Rydberg blockade on a 3×3 array, at detuning Δ = 2

9 atoms sit on a square grid of spacing 1:
  1  2  3
  4  5  6
  7  8  9
A radius of 1.6 blockades 20 pairs: 1–2, 1–4, 1–5, 2–3, 2–4, 2–5, 2–6, 3–5, 3–6, 4–5, 4–7, 4–8, 5–6, 5–7, 5–8, 5–9, 6–8, 6–9, 7–8, 8–9. No such pair may be doubly excited. In units of half the Rabi frequency, H = −Σ σˣᵢ − Δk on the allowed configurations, where k counts excited atoms and Δ = 2. Bound the lowest energy E₀.

Bounds, including those on Hψ/ψ, ⟨k⟩ and the cliques' levels, are rounded outwards (lower ones down, upper ones up). Widths come from the printed bounds.

Keeping the blockade only inside the cliques {1,2,4}, {3}, {5,6,8,9}, {7} enlarges the space, which can only lower the energy. Each clique is then a superatom whose drive grows as √size, with lowest level −(2 + √(4 + 4×4))/2 > −3.237, −(2 + √(4 + 4×3))/2 = −3 and −(2 + √(4 + 4×1))/2 > −2.415, so E₀ ≥ −3.237 − 3 − 2×2.415 = −11.067.

Off-diagonal elements are ≤ 0, so E₀ ≥ min Hψ/ψ for any ψ > 0 (Barta). The N(k) configurations with k excitations leave at most F(k) atoms free to be excited. Take ψ = 1.24ᵏ. Then Hψ/ψ (last column) is lowest for an excited set that leaves the most free:
k | N | such a set | its free atoms | F | −k/1.24 − 2k − 1.24F ≥
0 | 1 | {} | {1…9} | 9 | −11.16
1 | 9 | {1} | {3,6,7,8,9} | 5 | −9.01
2 | 16 | {1,3} | {7,8,9} | 3 | −9.34
3 | 8 | {1,3,7} | {9} | 1 | −9.66
4 | 1 | {1,3,7,9} | {} | 0 | −11.23
So this ψ gives E₀ ≥ −11.23. From above, ψ = 3.5ᵏ weights the rows by N×12.25ᵏ ≈ 1, 110, 2401, 14,706, 22,519. The unrounded weights give ⟨k⟩ ≥ 3.500, so E₀ ≤ −(2 + 2/3.5)⟨k⟩ ≤ −9.00.

Now let ψ be any function of k. Barta gives E₀ ≥ −9.99 if every ratio r(k) = ψ(k+1)/ψ(k) has F(k)r(k) ≤ 9.99 − 2k − k/r(k−1). Rounding each down:
  r(0) = 9.99/9 → 1.11
  r(1) = (9.99 − 2 − 1/1.11)/5 → 1.417
  r(2) = (9.99 − 4 − 2/1.417)/3 → 1.526
  r(3) = (9.99 − 6 − 3/1.526)/1 → 2.024
and finally 9.99 − 8 − 4/2.024 ≈ 0.014 ≥ 0. This is a tridiagonal eigenproblem with squared off-diagonals (k+1)F(k) = 9, 10, 9, 4. Rayleigh's upper bound replaces F(k) by its mean (k+1)N(k+1)/N(k), giving 9, 2²×16/9 ≈ 7.11, 3²×8/16 ≈ 4.50, 4²×1/8 ≈ 2.00.

Or each excited atom brings its own factor:
atoms | neighbours | factor | true occupation ≈
1, 3, 7, 9 | 1: {2,4,5} | 2.1 | 0.84
2, 4, 6, 8 | 2: {1,3,4,5,6} | 0.34 | 0.003
5 | 5: {1,2,3,4,6,7,8,9} | 0.13 | <0.0001
Of the 35 configurations, none is worse than the first of these three:
  {1,3,7,9} excited, none free: −8 − 4/2.1 ≥ −9.905
  {1,6,7} excited, none free: −6 − 2/2.1 − 1/0.34 ≥ −9.894
  none excited, all free: −4×2.1 − 4×0.34 − 0.13 ≥ −9.890
So E₀ ≥ −9.905, against −11.23 with one factor.

Barta's and Rayleigh's bounds, each optimized separately, with parameters counted after symmetry and widths relative to the 1.69065 that driving provably gains below −8:
  ψ(k), from the two tridiagonal eigenvalues (4 parameters): [−9.9843, −9.0550], 55%
  a factor per excited atom (3 parameters): [−9.9007, −9.6890], 13%
  × a function of k (6 parameters): [−9.7037, −9.6901], 0.80%
  × a factor per free atom (7 parameters): [−9.6952, −9.6906], 0.27%
  × pair factors at distance 2 in the blockade graph (9 parameters): [−9.690731, −9.690650], 0.0048%
  eigenvector (all 35 configurations): [−9.690651, −9.690650]

Eigenvectors also give E₀ ≥ −8.865 at Δ = 1.75 and −10.5441 at 2.25. By concavity in Δ, the ground state's ⟨k⟩ lies between 4(9.69065 − 8.865) = 3.3026 and 4(10.5441 − 9.69065) = 3.4138. So a measurement finds the one maximum independent set with probability ≥ ⟨k⟩ − 3 ≥ 0.3026 (numerically 0.50).